Lehmann's bounds on three ¹A′ levels of LiHe₂⁵⁺ (isosceles triangle with apex angle 120°, R = 2 bohr)

Two electrons move in the continuum around fixed nuclei: Li and He(2) are each a distance R from He(1), at an angle of 120°, where R = 2. In atomic units Ĥ = h₁ + h₂ + 1/r₁₂, with h = −∇²/2 − 3/r_Li − 2/r_He(1) − 2/r_He(2). Energies omit the nuclear repulsion, 4/2 + 6/2 + 6/3.464 ≈ 6.732. The point group is Cs, with Li at (1.51, 0, 0), He(1) at (−0.38, −0.65, 0) and He(2) at (−1.89, 0.65, 0). In the sector ¹A′ (totally symmetric), the levels are E₀ ≤ E₁ ≤ …, with each multiplet counted once. Enclose the lowest few together.

Energy bounds are rounded outwards (lower ones and ρ down, upper ones up), and certified gaps are rounded up. Heights above E₀ and their percentages come from the printed bounds.

The states of h below −1.49 are counted by the eigenvalues above 1 of its Birman–Schwinger kernel. Expanding that in 1518 Sturmians, with a bound on the rest, shows that eigenvalue number 18 is at most 0.979, so there are only 17: 12×a′ + 5×a″. Gaussian orbitals |i⟩ approximate those, and 7×a′ + 3×a″ more allow for correlation. Bounds on their residuals prove h ≥ Σ eᵢ|i⟩⟨i| − 1.49(1 − P), where P projects on all 27. These are the main ones used below, with their radius about the centre of charge, their mean inverse distance from each kind of centre (which shows where they sit) and their e:

orbital | √⟨r²⟩ | ⟨1/r_Li⟩ | ⟨1/r_He(1)⟩ | ⟨1/r_He(2)⟩ | e
1a′ | 1.58 | 2.97 | 0.52 | 0.29 | −6.100
2a′ | 1.14 | 0.55 | 1.90 | 0.60 | −4.533
3a′ | 2.00 | 0.33 | 0.68 | 1.90 | −3.837
4a′ | 1.60 | 0.72 | 0.70 | 0.45 | −2.802
5a′ | 1.8 | 0.80 | 0.75 | 0.43 | −2.623
6a′ | 2.6 | 0.74 | 0.43 | 0.29 | −2.311

Without repulsion a configuration has its bare energy, the sum of its e. A state with an electron outside P is only known to lie above −6.100 − 1.49 = −7.590, a ceiling on every bound from these orbitals. Bazley's projection restores part of the repulsion: by Cauchy–Schwarz, 1/r₁₂ is at least the operator that is (Q r₁₂ Q)⁻¹ on a set Q of configurations and 0 elsewhere, so that replacement lowers every level.

Alone in Q, a configuration is lifted by 1/⟨r₁₂⟩, which is less than its true ⟨1/r₁₂⟩, while the others stay at their bare energies. The lowest few are:

sector | configuration | bare | ⟨r₁₂⟩ | bare + 1/⟨r₁₂⟩ | ⟨1/r₁₂⟩
¹A′ | (1a′)² | −6.100 − 6.100 = −12.200 | 0.7431 | −10.85 | 1.85
¹A′ | 1a′ 2a′ | −6.100 − 4.533 = −10.633 | 2.113 | −10.16 | 0.562
¹A′ | 1a′ 3a′ | −6.100 − 3.837 = −9.937 | 3.268 | −9.63 | 0.339
¹A′ | (2a′)² | −4.533 − 4.533 = −9.066 | 1.197 | −8.23 | 1.17
¹A′ | 1a′ 4a′ | −6.100 − 2.802 = −8.902 | 1.857 | −8.36 | 0.733
¹A′ | 1a′ 5a′ | −6.100 − 2.623 = −8.723 | 1.760 | −8.15 | 0.815
¹A′ | 1a′ 6a′ | −6.100 − 2.311 = −8.411 | 1.947 | −7.90 | 0.722

That projection supplies a ρ ≤ Eₙ. Take the lowest n Ritz functions ψ of K correlated Gaussians, with upper bounds λ and residuals r = (Ĥ − λ)ψ. If their matrix of (Ĥ − x)(Ĥ − ρ) has k negative eigenvalues, then at least k levels lie between x and ρ, so Eₙ₋ₖ > x. That is Lehmann's bound. Even with half its kinetic energy, h is certified to stay above −12.9. So with T the electrons' kinetic energy and any s > 0, Ĥ + c ≥ (T + s)/2 for c = 25.8 + s/2. Dividing the product by Ĥ + c gives a weighted bound, in which (ρ + c)μ takes the place of ‖r‖² when x is near λ, for a certified μ ≥ 2⟨r|(T + s)⁻¹|r⟩. For comparison, "one by one" estimates the gap from applying that to single functions from the top down, each taking as its ρ the better of the result for the level above and Bazley's bound on it.

¹A′ has 19·20/2 (a′⊗a′) + 8·9/2 (a″⊗a″) = 226 configurations. With Q made from the lowest orbitals:

orbitals | size of Q | E₀ ≥ | E₁ ≥ | E₂ ≥ | E₃ ≥
1 | 1 | −10.855 | −10.633 | −9.937 | −9.066
2 | 3 | −10.848 | −10.138 | −9.937 | −8.902
3 | 6 | −10.847 | −10.132 | −9.615 | −8.902
4 | 10 | −10.841 | −10.125 | −9.614 | −8.723
6 | 16 | −10.831 | −10.116 | −9.608 | −8.411
9 | 31 | −10.810 | −10.114 | −9.605 | −8.337
13 | 61 | −10.799 | −10.110 | −9.602 | −8.329
17 | 93 | −10.796 | −10.109 | −9.601 | −8.323
22 | 157 | −10.771 | −10.102 | −9.599 | −8.315
27 | 226 | −10.679 | −10.087 | −9.596 | −8.302

Take n = 3, ρ = −8.302, s = 5 and c = 28.3. In brackets is each Ritz value's gap to its weighted lower bound, with both rounded outwards:

K | λ₀ | λ₁ | λ₂ | seconds
12 | −10.466 (1.787) | −9.963 (1.787) | −9.461 (2.031) | 0.4
24 | −10.526 (0.244) | −10.024 (0.468) | −9.548 (0.728) | 0.9
48 | −10.537 (0.047) | −10.041 (0.078) | −9.568 (0.135) | 2.2
96 | −10.5391 (0.0060) | −10.044 (0.011) | −9.572 (0.017) | 6.7
192 | −10.53942 (0.00069) | −10.0451 (0.0013) | −9.5726 (0.0019) | 20
384 | −10.539453 (0.000084) | −10.04516 (0.00016) | −9.57273 (0.00024) | 75

At K = 384, the certified gaps compare with the estimates from the matrix's diagonal alone:

level | ‖r‖²/(ρ − λ) | unweighted gap | μ(ρ + c)/(ρ − λ) | weighted gap | one by one
E₀ | 0.580/2.237453 ≈ 0.26 | 0.27 | 9.39×10⁻⁶·19.998/2.237453 ≈ 8.4×10⁻⁵ | 0.000084 | 0.00035
E₁ | 0.531/1.74316 ≈ 0.30 | 0.31 | 1.31×10⁻⁵·19.998/1.74316 ≈ 0.00015 | 0.00016 | 0.00052
E₂ | 0.505/1.27073 ≈ 0.40 | 0.40 | 1.48×10⁻⁵·19.998/1.27073 ≈ 0.00023 | 0.00024 | 0.00023

level | leading configurations (uncertified) | best enclosure | height above E₀
E₀ | (1a′)² 85%, 1a′ 2a′ 12% | [−10.539537, −10.539453] | —
E₁ | 1a′ 2a′ 83%, (1a′)² 10% | [−10.04532, −10.04516] | [0.494133, 0.494377] (±0.025%)
E₂ | 1a′ 3a′ 95% | [−9.57297, −9.57273] | [0.966483, 0.966807] (±0.017%)